A donor with three different masses

The masses along x, y and z are 1, 1.25 and 2.5. In effective atomic units H = ½p_x² + 0.4p_y² + 0.2p_z² − 1/r. Enclose E, the lowest level with even parity under x → −x, even parity under y → −y and odd parity under z → −z, in the 3D continuum.

Bounds are rounded outwards (lower ones down, upper ones up). Gaps and percentages come from the printed numbers.

Lowering every inverse mass to 0.4 leaves a Coulomb level with n = 2, so E ≥ −1/(2·0.4·2²) ≥ −0.3125. The kinetic energy contains 0.2(p_x² + p_y² + p_z²) and 0.2(p_x² + p_y²). Each can take part of the charge, as a Coulomb problem in 3 and 2 dimensions with n ≥ 2 and 1/2. Shares in the ratio 1.6 : 0.1 give E ≥ −1/3.4 ≥ −0.2942. From above, the trial function r e^(−λr) with nℓ, abs(m) = 2p, 0 has ⟨H⟩ = 0.3λ² − 0.5λ, and λ = 0.83 gives E ≤ −0.2083.

To prove E ≥ ε, show that H − ε has no negative eigenvalue. For a share t of the kinetic energy, write H − ε = [t(p² + λ²)/2 − 1/r] + W. The bracket is diagonal in the Sturmians, which are Coulomb functions with the common exponent λ and ⟨1/r⟩ = 1. Its entries are tλn − 1, with n = radial nodes + ℓ + 1, so only the first few are negative. W is a sum of squares ‖Xψ‖². Projecting each Xψ on a few Sturmians can only lower it, and leaves a finite matrix (Bazley–Fox).

Take t = 0.4, λ = 1.1 and ε = −0.2421, so that W = 0.3p_x² + 0.2p_y² + 0.0001. Drop the last term, which is positive. Let c₁ to c₈ be ψ's coefficients on (nℓ, abs(m)) = (2p, 0), (3p, 0), (4p, 0), (4f, 2), (4f, 0), (5p, 0), (5f, 2), (5f, 0). The bracket is nonnegative on all others, and on these it gives
  −0.12c₁² + 0.32c₂² + 0.76c₃² + 0.76c₄² + 0.76c₅² + 1.2c₆² + 1.2c₇² + 1.2c₈².
Projected on n ≤ 4, the term in p_x² adds
  0.1257(c₁ + (3/8)c₂ − (√10/10)c₃ − (√6/2)c₄ + (3√10/10)c₅ − (3√5/40)c₆ − (√3/4)c₇ + (3√5/20)c₈)²
  + 0.1238(c₂ − (√5/5)c₆ − (2√3/3)c₇ + (2√5/5)c₈)².
The term in p_y² adds
  0.08381(c₁ + (3/8)c₂ − (√10/10)c₃ + (√6/2)c₄ + (3√10/10)c₅ − (3√5/40)c₆ + (√3/4)c₇ + (3√5/20)c₈)²
  + 0.08250(c₂ − (√5/5)c₆ + (2√3/3)c₇ + (2√5/5)c₈)².
The sum has the diagonal 0.0895, 0.556, 0.781, 1.07, 0.949, 1.25, 1.51, 1.39. Eliminating c₈ down to c₁ gives the pivots 1.39, 1.51, 1.24, 0.945, 1.06, 0.776, 0.511, 0.035. With no negative pivots, E ≥ −0.2421.

Now every square is projected on n ≤ N + 1 and ℓ ≤ max ℓ + 1. The upper bound is Rayleigh–Ritz's on n ≤ N, with its own λ, and both are checked in interval arithmetic.
N | max ℓ | functions | λ | t | lower | upper | gap/binding | seconds, given λ
2 | 1 | 1 | 1.1 | 0.38 | −0.231 | −0.208 | 0.10 | 0.07
3 | 2 | 2 | 1.1 | 0.37 | −0.2278 | −0.208 | 0.090 | 0.08
4 | 3 | 5 | 1.4 | 0.22 | −0.2212 | −0.21919 | 0.0091 | 0.07
6 | 5 | 14 | 1.4 | 0.22 | −0.22019 | −0.219922 | 0.0012 | 0.08
8 | 7 | 30 | 1.4 | 0.22 | −0.220053 | −0.2199867 | 3.0e-4 | 0.09
11 | 10 | 70 | 2 | 0.11 | −0.2200020 | −0.2199926 | 4.3e-5 | 0.1
15 | 11 | 154 | 2 | 0.1 | −0.2199954 | −0.21999419 | 5.5e-6 | 0.2
21 | 13 | 336 | 2.5 | 0.07 | −0.219994414 | −0.219994324 | 4.1e-7 | 0.4
The binding energy obeys 0.219994324 ≤ −E ≤ 0.219994414, and relative gaps use its lower end. The earlier lower bounds fall short of the best upper one by 42% (heaviest mass), 34% (split charge) and 10% (the worked projection).

At N = 11 and ε = −0.2200020, W = 0.445p_x² + 0.345p_y² + 0.145p_z² + 0.000002. Without the term in p_x², the bound is −0.33; without p_y², the bound is −0.310; without p_z², the bound is −0.41.

Keeping only the lowest angular momenta, at N = 11 and the same λ, with t searched afresh:
max ℓ | its weight in ψ at N = 21 (uncertified) | lower | upper
1 | 0.9623 | −0.237 | −0.208
3 | 0.0365 | −0.22052 | −0.21942
5 | 0.0011 | −0.220019 | −0.219970
7 | 3.4e-5 | −0.2200025 | −0.2199919

The best Ritz function's moments (uncertified), with the first trial's in brackets, are ⟨1/r⟩ ≈ 0.440 (0.415), ⟨x²⟩ ≈ 2.86 (2.18), ⟨y²⟩ ≈ 2.44 (2.18), ⟨z²⟩ ≈ 4.57 (6.53), ⟨p_x²⟩ ≈ 0.107 (0.138), ⟨p_y²⟩ ≈ 0.124 (0.138) and ⟨p_z²⟩ ≈ 0.583 (0.413).

Other levels, bounded the same way:
sector | level | lower | upper | level − E ≥ | ≤
even in x, even in y, even in z | 1 | −0.71585 | −0.71574 | −0.49586 | −0.49574
even in x, odd in y, even in z | 1 | −0.16880 | −0.16879 | 0.05119 | 0.05121
even in x, odd in y, odd in z | 1 | −0.08806 | −0.08804 | 0.13193 | 0.13196

The sector's lowest level of H + gp_z² is concave in g, and its slope is the mean ⟨p_z²⟩. So the chords between lower bounds at ±g and E ≤ −0.219994324 enclose that mean.
g | lower at g | lower at −g | mean ≥ | ≤
0.06 | −0.190870397 | −0.264274881 | 0.48 | 0.74
0.006 | −0.216568004 | −0.223564012 | 0.571 | 0.595
0.0006 | −0.219645491 | −0.220344768 | 0.5813 | 0.5841